Weighted cluster bounds for the Hubbard model on a two-dimensional net with triangles, four-rings and three sites per cell at n = 1

Spin-½ electrons move on an infinite two-dimensional lattice with sites A, B and C in each cell. Each cell's bonds, with the far end's cell offset in brackets, are of three types:
  α: A–B
  β: A–C, B–C
  γ: C–C(1,0), C–C(0,1)
Coordination numbers are 2 for A and B, and 6 for C.

  H = −Σ_bonds t T_ij + Σ_sites U d_i,

with T_ij = Σ_σ (c†_iσ c_jσ + h.c.), n_i = n_i↑ + n_i↓ and d_i = n_i↑ n_i↓. Here t = 1 and U = 10. There is n = 1 electron per site, and e is the ground-state energy per site. How well do clusters of 2 to 9 sites, and stars, bound e from below?

Bounds are rounded outwards (lower ones down, upper ones up), and levels are rounded down unless marked “about”. Unless stated otherwise, gaps and percentages come from the printed numbers.

Single bonds. Sharing each site's terms equally among its bonds writes H − μ Σ n_i, with μ = 5, as a sum of two-site operators h.
  α, 1 per cell (1 = A, 2 = B): h = −T_12 + 5(d_1 + d_2) − 2.5(n_1 + n_2). With N = 0 to 4 electrons the lowest levels are 0, −3.5, −2.5 − 0.5√41 ≥ −5.7016, −3.5 and 0.
  β, 2 per cell (1 = A, 2 = C): h = −T_12 + 5 d_1 + (5/3) d_2 − 2.5 n_1 − (5/6) n_2. The levels are 0, −5/3 − (1/6)√61 ≥ −2.9684, −5/3 − (1/3)√61 ≥ −4.2701, −5/3 − (1/6)√61 ≥ −2.9684 and 0.
  γ, 2 per cell (1 = C, 2 = C): h = −T_12 + (5/3)(d_1 + d_2) − (5/6)(n_1 + n_2). The levels are 0, −11/6, −3, −11/6 and 0.
A cell has ⟨Σ n_i⟩ = 3, so e ≥ [−5.7016 + 2 × (−4.2701) + 2 × (−3) + 5 × 3]/3 ≥ −1.7473.

Stars. Give each site its own terms, with μ = 5, and half of each of its bonds. Its neighbours then enter through a single orbital 2, with hopping ½√(Σt²).
  A and B: Σt² = 2 × 1², so h = −√0.5 T_12 + 10 d_1 − 5 n_1, with lowest levels 0, −2.5 − 1.5√3 ≥ −5.0981, −2.5 − 0.5√33 ≥ −5.3723, −2.5 − 1.5√3 ≥ −5.0981 and 0 for N = 0 to 4.
  C: Σt² = 6 × 1², so h = −√1.5 T_12 + 10 d_1 − 5 n_1, with lowest levels 0, −2.5 − 0.5√31 ≥ −5.2839, −6, −2.5 − 0.5√31 ≥ −5.2839 and 0 for N = 0 to 4.
So e ≥ [2 × (−5.3723) − 6.0000 + 5 × 3]/3 ≥ −0.5816.

Upper bounds come from trial states. Uncorrelated sites, filled at random so as to minimize just the on-site terms, have energy 0. A Hartree–Fock state in a doubled cell (local spins up to 0.49, hardly any net spin) gives e ≤ −0.2737. Separate strips holding 14/15 of the bonds, in matrix-product states of bond dimension 120, give e ≤ −0.3185. A gap is the distance from a lower bound to −0.3185, relative to the energy 0.3185 gained over the uncorrelated sites.

Anderson's clusters. Averaging a ground state over the lattice's symmetries keeps its energy and gives equivalent terms equal means. The equivalent sites are A ~ B. So if a cluster operator h has the same total coefficient, for each type of term, as one cell of H − μ Σ n_i, then 3e − 3μ = ⟨h⟩, which is at least the lowest level λ of h over all sectors of particle number and Sᶻ. Each bound has its own best μ, and a cluster's means refer to a mixture of the lowest states of h with the right density. Several clusters (I, II, …) may share h, and then their λ add. In equal sharing, each of them counts once for every symmetric copy that it has per cell. The table gives the lower bound on e when each total is shared equally, and when the shares are optimized. Sites are named by position, so B10 is site B of cell (1,0).
row | sites | shape | bonds | largest sector | equal weights | optimized | gap | seconds
(a) | A00 B00 C00; A00 C00 C01 | triangle; path | 1α 2β; 1β 1γ | 9 | −1.2860 | −0.9723 | 205% | 0.2
(b) | A00 B00 C00 C01 | triangle, one dangling site | 1α 2β 1γ | 36 | −0.9445 | −0.9416 | 196% | 0.1
(c) | A00 B00 C00 A01 C01 | triangle, two dangling sites | 1α 3β 1γ | 100 | −0.9939 | −0.9360 | 194% | 0.2
(d) | A00 B00 C00 C01 C10 | triangle, two dangling sites | 1α 2β 2γ | 100 | −0.6800 | −0.6203 | 95% | 0.2
(e) | A00 B00 C00 A01 B01 C01 | two triangles | 2α 4β 1γ | 400 | −0.9291 | −0.9291 | 192% | 0.2
(f) | A00 B00 C00 A01 B01 C01 C10 | two triangles, one dangling site | 2α 4β 2γ | 1225 | −0.6672 | −0.6159 | 93% | 1
(g) | C01 C10 A11 B11 C11 C12 C21 | triangle, four dangling sites | 1α 2β 4γ | 1225 | −0.5576 | −0.4320 | 36% | 1
(h) | A00 B00 C00 A01 B01 C01 C10 C11 | two triangles, 4-ring | 2α 4β 4γ | 4900 | −0.5166 | −0.5103 | 60% | 5
(i) | A01 B01 C01 C10 A11 B11 C11 C12 | two triangles, two dangling sites | 2α 4β 3γ | 4900 | −0.5969 | −0.4963 | 56% | 6
(j) | A00 B00 C00 A01 B01 C01 A10 B10 C10 | three triangles | 3α 6β 2γ | 15876 | −0.6592 | −0.6133 | 93% | 31
(k) | A01 B01 C01 C10 A11 B11 C11 C12 C21 | two triangles, three dangling sites | 2α 4β 4γ | 15876 | −0.5638 | −0.4309 | 35% | 32
With equal weights (c), (e), (i), (j) and (k) each lose to some smaller cluster. Optimized, (g) with 7 sites beats every equal-weight row. At equal size, optimized (g) beats (f), (i) beats (h) and (k) beats (j) despite having fewer bonds.

Number the sites as listed, from 1. Row (a) has bonds α 12, β 13 23 in I and β 12, γ 23 in II. Its optimized weights, at μ = 5.29, round to
  h on I = −T_12 − 1.42(T_13 + T_23)/2 + 20.01(d_1 + d_2)/2 + 0.02 d_3 − 10.59(n_1 + n_2)/2 − 0.11 n_3.
  h on II = −0.58 T_12 − 2 T_23 − 0.01 d_1 + 6.88 d_2 + 3.1 d_3 + 0.01 n_1 − 3.54 n_2 − 1.64 n_3.
With 0, 1, 2, … electrons the lowest levels are about 0.00, −6.45, −11.274, −11.279, −11.281, −7.08, −1.37 on I; 0.00, −4.85, −7.508, −7.509, −7.506, −5.03, −0.37 on II. The proved minima give e ≥ [−11.2813 − 7.5087 + 5.29 × 3]/3 ≥ −0.9734. A separate certificate, not shown, has less rounded coefficients, and its own minima over all particle numbers give −0.9723.

Row (c) has bonds α 12, β 13 23 45, γ 35. Its optimized weights, at μ = 6.98, round to
  h = −T_12 − 1.78(T_13 + T_23)/2 − 0.22 T_45 − 2 T_35 + 20(d_1 + d_2)/2 + 6.71 d_3 + 3.29 d_5 − 13.97(n_1 + n_2)/2 + 0.01 n_4 − 4.39 n_3 − 2.59 n_5.
The levels are about 0.00, −8.45, −15.51, −20.36, −23.749, −23.748, −23.746, −22.56, −20.09, −16.07, −11.88. The proved minimum gives e ≥ [−23.7493 + 6.98 × 3]/3 ≥ −0.9365. A separate certificate with less rounded coefficients gives −0.9360.

Row (d) has bonds α 12, β 13 23, γ 34 35. Its optimized weights, at μ = 5.92, round to
  h = −T_12 − 2(T_13 + T_23)/2 − 2(T_34 + T_35)/2 + 20(d_1 + d_2)/2 + 8.52 d_3 + 1.48(d_4 + d_5)/2 − 11.84(n_1 + n_2)/2 − 4.73 n_3 − 1.19(n_4 + n_5)/2.
The levels are about 0.00, −7.67, −13.98, −17.66, −19.17, −19.621, −19.620, −18.69, −15.75, −10.67, −5.52. The proved minimum gives e ≥ [−19.6207 + 5.92 × 3]/3 ≥ −0.6203.

Row (g) has bonds α 34, β 35 45, γ 15 25 56 57. In its certificate, at μ = 5.78, h is the sum over rows of the coefficient times the average of the operators.
operators | equal share | mean at equal shares (uncertified) | optimized coefficient, rounded
d_i on C, total 10:
  d_1, d_2, d_6, d_7 | 4/5 | 0.05 | 1.11
  d_5 | 1/5 | 0.14 | 8.89
n_i on C, total −5.78:
  n_1, n_2, n_6, n_7 | 4/5 | 1.00 | −0.96
  n_5 | 1/5 | 0.99 | −4.82
The terms that leave no choice add −T_34 − 2(T_35 + T_45)/2 − 2(T_15 + T_25 + T_56 + T_57)/4 + 20(d_3 + d_4)/2 − 11.56(n_3 + n_4)/2.
The levels are about 0.00, −7.55, −13.72, −17.21, −18.00, −18.22, −18.43, −18.636, −18.635, −18.622, −18.610, −18.09, −15.15, −9.93, −4.68. The proved minimum gives e ≥ [−18.6358 + 5.78 × 3]/3 ≥ −0.4320. Equal weights let ⟨d_5⟩ exceed ⟨d_1⟩ by 0.09, and the optimum brings both to about 0.08.

Reweighting (g) gains 0.1256, or 53% of its gap at equal weights. By the unrounded bounds of separate runs, reweighting only d_i gives 18% of that gain and only n_i gives under 1%.

The gap 0.1135 of (g) splits among the terms of H by the difference of their uncertified means:
term | coefficient per site | mean in the bound | in the best trial state | part of the gap
T_ij on α bonds | −1/3 | 0.7374 | 0.7391 | −0.0006
T_ij on β bonds | −2/3 | 0.2301 | 0.1985 | 0.0211
T_ij on γ bonds | −2/3 | 0.6638 | 0.3467 | 0.2114
d_i on A and B | 20/3 | 0.0216 | 0.0201 | −0.0100
d_i on C | 10/3 | 0.0798 | 0.0472 | −0.1087
These approximate parts add up to 0.1132.

Result: −0.4309 ≤ e ≤ −0.3185, a gap of 35%. The lower bound comes from row (k), by a separate certificate that is not shown. The best mean-field energy found, −0.2737, is too high by 0.0448 to 0.1572.